Moment bounds for a tetrahedron of two-orbital ions with six electrons

The cluster has eight orbitals and six electrons, with model parameters in eV:
- ions A, C and D: orbitals a and b at ε = 0; U = 4, J = 0.8
- ion B: orbitals a and b at ε = 0; U = 4, J = 0.8
Each atom has Σ εᵢnᵢ + U Σ nᵢ↑nᵢ↓, plus Kanamori's (U − 5J/2)nᵢnⱼ − 2J Sᵢ·Sⱼ + J(c†ᵢ↑c†ᵢ↓cⱼ↓cⱼ↑ + h.c.) for each pair of its orbitals. The hopping −t Σσ (c†ᵢσ cⱼσ + h.c.) has t = 0.2 for A(a)–B(a), B(a)–C(a), C(a)–D(a), A(a)–D(a), A(a)–C(a) and B(a)–D(a); t = 0.05 for A(b)–B(b), B(b)–C(b), C(b)–D(b), A(b)–D(b), A(b)–C(b) and B(b)–D(b).

E(S) is this finite model's lowest energy with total spin S, measured from 3.2 eV, the rounded minimum without hopping. Do high-degree operators on single atoms or bilinears between atoms give the better lower bound?

Bounds are rounded outwards (lower ones down, upper ones up, after a tiny safety margin that can shift even round values). Gaps and percentages come from the printed numbers.

Writing n(s) for n electrons with spin s, the interacting atoms have these lowest energies at and near their fillings:
- A, B, C and D: 0(0) at 0; 1(1/2) at 0; 2(0) at 3.2; 2(1) at 1.6; 3(1/2) at 8

Without hopping, a lowest state has 1(1/2) on A, 1(1/2) on B, 2(1) on C and 2(1) on D, at 1.6 + 1.6. With it, numerical eigenvectors give E(0) ≤ −0.7180, E(1) ≤ −0.7058, E(2) ≤ −0.6818 and E(3) ≤ −0.3999. For certified lower bounds we minimize ⟨H⟩ over symmetric moments that make ⟨X†Y⟩ positive semidefinite for X and Y in one list for the whole cluster, in a state annihilated by Σnᵢ − 6, by the total Sᶻ − S and S⁺, and by operators that lead to an impossible sector. The list always has 1, c, c† and the bilinears within each atom.

One route adds the bilinears between atoms, which gives the D, Q and G conditions. The other makes each interacting atom's density matrix positive, and adds the spin-½ parts of its cubic operators c†cc and quintic ones c†c†ccc, with adjoints, in which just one orbital, a hopping one, appears an odd number of times. For example, with A's orbitals numbered in order, the commutator of c₁↑ with that atom's energy is 4n₁↓c₁↑ + 1.6n₂↑c₁↑ + 2.4n₂↓c₁↑ − 0.8S⁻₂c₁↓ + 0.8c†₁↓c₂↓c₂↑. Spin dressing adds Sᶻc↑ + S⁻c↓, with an ion's spin and another atom's hopping electron.

constraints | moments for each S | seconds | E(0) ≥ | E(1) ≥ | E(2) ≥ | gap/|E(0)|
atomic density matrices | 27, 51, 51 | 0.5 | −1.401 | −1.401 | −1.051 | 95%
those + cubic | 55, 107, 107 | 0.3 | −0.7409 | −0.7347 | −0.7057 | 3.2%
those + cubic + quintic | 115, 227, 227 | 1 | −0.7350 | −0.7285 | −0.6980 | 2.4%
DQG | 55, 116, 116 | 0.5 | −1.272 | −1.206 | −1.043 | 77%
DQG + atomic density matrices | 58, 121, 121 | 0.5 | −0.930 | −0.881 | −0.7006 | 30%
both routes | 138, 281, 281 | 1.3 | −0.7292 | −0.7200 | −0.6821 | 1.6%
both + spin dressing | 172, 355, 355 | 2.4 | −0.7278 | −0.7190 | −0.6820 | 1.4%

For the singlet, which hopping takes down to −0.718 eV, DQG leaves 33 times the gap that the atomic route does. The trial states put the triplet 12.2 meV above the singlet, but the best bracket on E(1) is 13.2 meV wide, so the table doesn't prove that order. These are some uncertified optimal moments for S = 0, each rounded on its own, where a hop is Σσ (c†c + h.c.).

mean of | first row | with cubic | DQG | last row | trial state, symmetrized
electrons in A(a) | 0.500 | 0.500 | 0.666 | 0.502 | 0.500
electrons in A(b) | 1.000 | 1.000 | 0.834 | 0.998 | 1.000
spin squared on A | 1.375 | 1.348 | 1.331 | 1.351 | 1.354
hop A(a)–B(a) | 1.000 | 0.674 | 0.561 | 0.673 | 0.673
hop A(b)–B(b) | 0.667 | 0.157 | 0.280 | 0.083 | 0.050
spin product of A and B | −0.458 | −0.449 | −0.444 | −0.450 | −0.451

Scaling every hopping changes the comparison as follows.

S | factor | E(S) ≤ | with cubic | gap | DQG | gap
0 | 0.25 | −0.1580 | −0.1615 | 2.2% | −0.836 | 429%
0 | 0.5 | −0.3312 | −0.3402 | 2.7% | −0.941 | 184%
0 | 2 | −1.6222 | −1.6853 | 3.9% | −2.127 | 31%
0 | 4 | −3.7618 | −3.944 | 4.8% | −4.187 | 11%
1 | 0.25 | −0.1569 | −0.1608 | 2.5% | −0.828 | 428%
1 | 0.5 | −0.3273 | −0.3381 | 3.3% | −0.912 | 179%
1 | 2 | −1.5911 | −1.6618 | 4.4% | −2.015 | 27%
1 | 4 | −3.6968 | −3.859 | 4.4% | −4.028 | 9.0%
2 | 0.25 | −0.1549 | −0.1582 | 2.1% | −0.816 | 427%
2 | 0.5 | −0.3200 | −0.3294 | 2.9% | −0.862 | 169%
2 | 2 | −1.5273 | −1.5713 | 2.9% | −1.663 | 8.9%
2 | 4 | −3.5560 | −3.6026 | 1.3% | −3.5634 | 0.21%